How much charge puts SiH¹⁴⁺'s 1sσ level at −800/9?

An electron in ℝ³ has H = −½Δ − λ(14/r_A + 1/r_B) in atomic units, with A and B fixed 0.15 apart. 1sσ is the lowest level with axial angular momentum 0. We enclose the coupling λ at which its energy is −800/9.

Bounds are rounded outwards (lower ones down, upper ones up), and the denominator ⟨P·WP⟩ is rounded down. Gaps come from the printed bounds.

Put ξ = (r_A+r_B)/0.15, η = (r_B−r_A)/0.15 and ψ = e^(−ξ)P(ξ,η). Times 2r_Ar_B, the equation becomes LP = λWP, with W = 2.25ξ + 1.95η ≥ 0.3 and
LP = −(ξ²−1)(P_ξξ − 2P_ξ) − 2ξ(P_ξ − P) − (1−η²)(P_ηη − P) + 2ηP_η.
L is symmetric for the weight e^(−2ξ), under which ξ and η are independent, with ⟨ξ⟩ = 3/2, ⟨ξ²⟩ = 5/2, ⟨η²⟩ = 1/3, ⟨η⁴⟩ = 1/5, ⟨η⁶⟩ = 1/7, ⟨η⁸⟩ = 1/9 and ⟨η¹⁰⟩ = 1/11.

λ is the lowest eigenvalue of this problem, and Temple's bound needs a floor ρ under the second. The values of 1/λ are the eigenvalues of the attraction relative to −½Δ + 800/9. For one charge Z they are (3/40)Z times 1 (once), 1/2, 1/3, …, from hydrogen's levels at m = 0. By Weyl's inequality, the sum's second is at most A's second plus B's first. So 1/λ₂ ≤ (21/20)(1/2) + (3/40)(1), and ρ = 5/3 will do. Adding the two top ones already gives λ ≥ 8/9.

L acts as
L(1) = 1 + 2ξ − η²,
L(η) = 3η + 2ξη − η³,
L(η²) = −2 + 7η² + 2ξη² − η⁴,
L(η³) = −6η + 13η³ + 2ξη³ − η⁵,
so P = 15 + 14η + 7η² + 2η³ has LP = 1 + 30ξ + 30η + 28ξη + 34η² + 14ξη² + 12η³ + 4ξη³ − 7η⁴ − 2η⁵ and WP = 33.75ξ + 29.25η + 31.5ξη + 27.3η² + 15.75ξη² + 13.65η³ + 4.5ξη³ + 3.9η⁴.
Then ⟨P·LP⟩/⟨P·WP⟩ ≈ 1537.232/1669.568, the mean, is between 0.92073 and 0.92074, so λ ≤ 0.92074. The residual f = LP − 0.92WP is
1 − 1.05ξ + 3.09η − 0.98ξη + 8.884η² − 0.49ξη² − 0.558η³ − 0.14ξη³ − 10.588η⁴ − 2η⁵.
Averaged over η, f² is about 5.437 − 5.786ξ + 1.871ξ², and its exact coefficients give ⟨f²⟩ ≤ 1.44. The variance is at most ⟨f²/W⟩/⟨P·WP⟩, and W ≥ 0.3 puts that under 1.44/(0.3×1669.568) ≤ 0.00288. Temple's bound, mean − variance/(ρ − mean), is λ ≥ 0.92073 − 0.00288/(5/3 − 0.92074) ≥ 0.9168.

Goerisch's device recovers what W ≥ 0.3 wastes: for any polynomial w, ⟨f²/W⟩ ≤ 2⟨fw⟩ − ⟨Ww²⟩ + ⟨(f−Ww)²⟩/0.3. From 4.80 at w = 0, the best w of degrees (0,1) in ξ and η gives 4.74 (λ ≥ 0.91692), (1,2) gives 2.85 (λ ≥ 0.91844), (1,4) gives 0.632 (λ ≥ 0.92022), (2,6) gives 0.421 (λ ≥ 0.92039) and (4,8) gives 0.380 (λ ≥ 0.92042).

At w = 0, dropping any term but the 15 from 15 + 14η + 7η² + 2η³ leaves only λ ≤ 1.06 without 14η, [0.277, 0.943] without 7η² and [0.867, 0.923] without 2η³.

Lehmann's method maximizes Temple's bound over all P of given degrees in ξ and η, still with ρ = 5/3. The small w has the same degrees as P, and the large w, which the gap refers to, one more in ξ and two more in η. Each row raises whichever degree turns out to help more.
degrees | λ ≥ (small w) | λ ≥ (large w) | λ ≤ | gap/λ | time
(0,0) | none | 0.630 | 1.087 | 50% | 2 ms
(0,1) | 0.696 | 0.894 | 0.939 | 4.9% | 3 ms
(0,2) | 0.8999 | 0.9171 | 0.9216 | 0.49% | 5 ms
(0,3) | 0.91840 | 0.92028 | 0.92072 | 0.048% | 6 ms
(0,4) | 0.91948 | 0.92049 | 0.92070 | 0.023% | 9 ms
(1,4) | 0.920518 | 0.920614 | 0.920644 | 0.0033% | 30 ms
(2,4) | 0.9206109 | 0.9206331 | 0.9206416 | 0.00092% | 60 ms
(2,5) | 0.9206252 | 0.9206372 | 0.9206413 | 0.00045% | 80 ms
(3,5) | 0.92063806 | 0.92064022 | 0.92064107 | 9.2×10⁻⁵% | 0.1 s

By scaling, charges 14 and 1 at the distance 0.15λ have the energy (−800/9)/λ². By the virial theorem, distance times energy falls as they part, so SiH¹⁴⁺ at 0.15 has 1sσ below (−800/9)/0.920642 ≤ −96.55.